Elementary eigenfunctions of P¹⁴⁺ beside an antiproton at E = −2

An electron in ℝ³ has H = −½Δ − 15/r_A + 1/r_B in atomic units, with A and B fixed R apart. In ξ = (r_A+r_B)/R and η = (r_B−r_A)/R, some eigenfunctions are an exponential times a polynomial. At which distances does that happen for axial angular momentum 3 and energy −2? Which levels are these, and what bounds follow at other R?

Bounds are rounded outwards (lower ones down, upper ones up). Slacks come from the printed bounds.

Put p = R and ψ = (x+iy)³f(ξ)g(η), with AB along z. Then 2r_Ar_B(H + 2) acts on fg as X + Y, where
X = −(ξ²−1)∂² − 8ξ∂ + p²(ξ²−1) − 14pξ and Y = −(1−η²)∂² + 8η∂ + p²(1−η²) − 16pη,
the last coefficients being R times the charges' sum 14 and difference 16. A solution needs Xf = αf and Yg = −αg. With s = ξ − 1, X acts as follows on the powers of s that multiply e^(−ps):
1 → −6p − 6ps,
s → −8 + (−2p − 8)s − 4ps²,
s² → −20s + (2p − 18)s² − 2ps³,
s³ → −36s² + (6p − 30)s³.
So it keeps polynomials of degree 3. In w = −η − 1, −Y has the same form, and keeps those of degree 4:
1 → −8p − 8pw,
w → −8 + (−4p − 8)w − 6pw²,
w² → −20w − 18w² − 4pw³,
w³ → −36w² + (4p − 30)w³ − 2pw⁴,
w⁴ → −56w³ + (8p − 44)w⁴.

The leading minors of α minus the first tridiagonal matrix are
α + 6p,
α² + 8pα + 8α + 12p²,
α³ + 6pα² + 26α² − 4p²α + 48pα + 144α − 24p³ − 264p²,
α⁴ + 56α³ − 40p²α² + 924α² − 1248p²α + 4320α + 144p⁴ − 7920p².
The leading minors of α minus the second tridiagonal matrix are
α + 8p,
α² + 12pα + 8α + 32p²,
α³ + 12pα² + 26α² + 32p²α + 96pα + 144α − 384p²,
α⁴ + 8pα³ + 56α³ − 16p²α² + 208pα² + 924α² − 128p³α − 1536p²α + 1152pα + 4320α − 3072p³ − 11520p²,
α⁵ + 100α⁴ − 80p²α³ + 3388α³ − 5248p²α² + 44976α² + 1024p⁴α − 99072p²α + 190080α + 24576p⁴ − 506880p².
Eliminating α, the two determinants share a root, for p ≠ 0, exactly when 49p¹² + 465p¹⁰ − 462p⁸ − 27154p⁶ − 65895p⁴ + 21825p² + 29700 = 0. That has 2 positive roots. The zeros of f on ξ > 1 and of g on |η| < 1 then say which level it is, by Sturm's theorem, and it is named after its united-atom limit.

p ≈ 0.8540, R₀ in [0.85403, 0.85404], α ≈ −18.52: f ≈ (ξ+0.49)(ξ−0.14)(ξ−7.07)e^(−pξ) has one node and g ≈ (η+9.75)(η+5.56)(η+0.12)(η−0.51)e^(pη) has 2 nodes, so this is 7hφ.
p ≈ 2.642, R₀ in [2.6415, 2.6416], α ≈ −35.32: f ≈ (ξ+0.74)(ξ+0.39)(ξ−0.12)e^(−pξ) has no node and g ≈ (η+2.76)(η+0.07)(η−0.42)(η−0.76)e^(pη) has 3 nodes, so this is 7iφ.

By the virial theorem the product RE falls along a level as R grows. So (−2)R₀/R is a lower bound at every R < R₀, and an upper bound at every R > R₀. Here it is beside enclosures from long Laguerre and Legendre series with proved tails, the slack being its distance from their nearer end:
level | R | bound | enclosure | slack/(−E)
7hφ | 0.8 | E ≥ −2.136 | [−2.000, −1.999] | 6.8%
7hφ | 0.9 | E ≤ −1.897 | [−2.001, −2.000] | 5.2%
7iφ | 2.5 | E ≥ −2.114 | [−1.999, −1.998] | 5.8%
7iφ | 2.8 | E ≤ −1.886 | [−2.003, −2.002] | 5.8%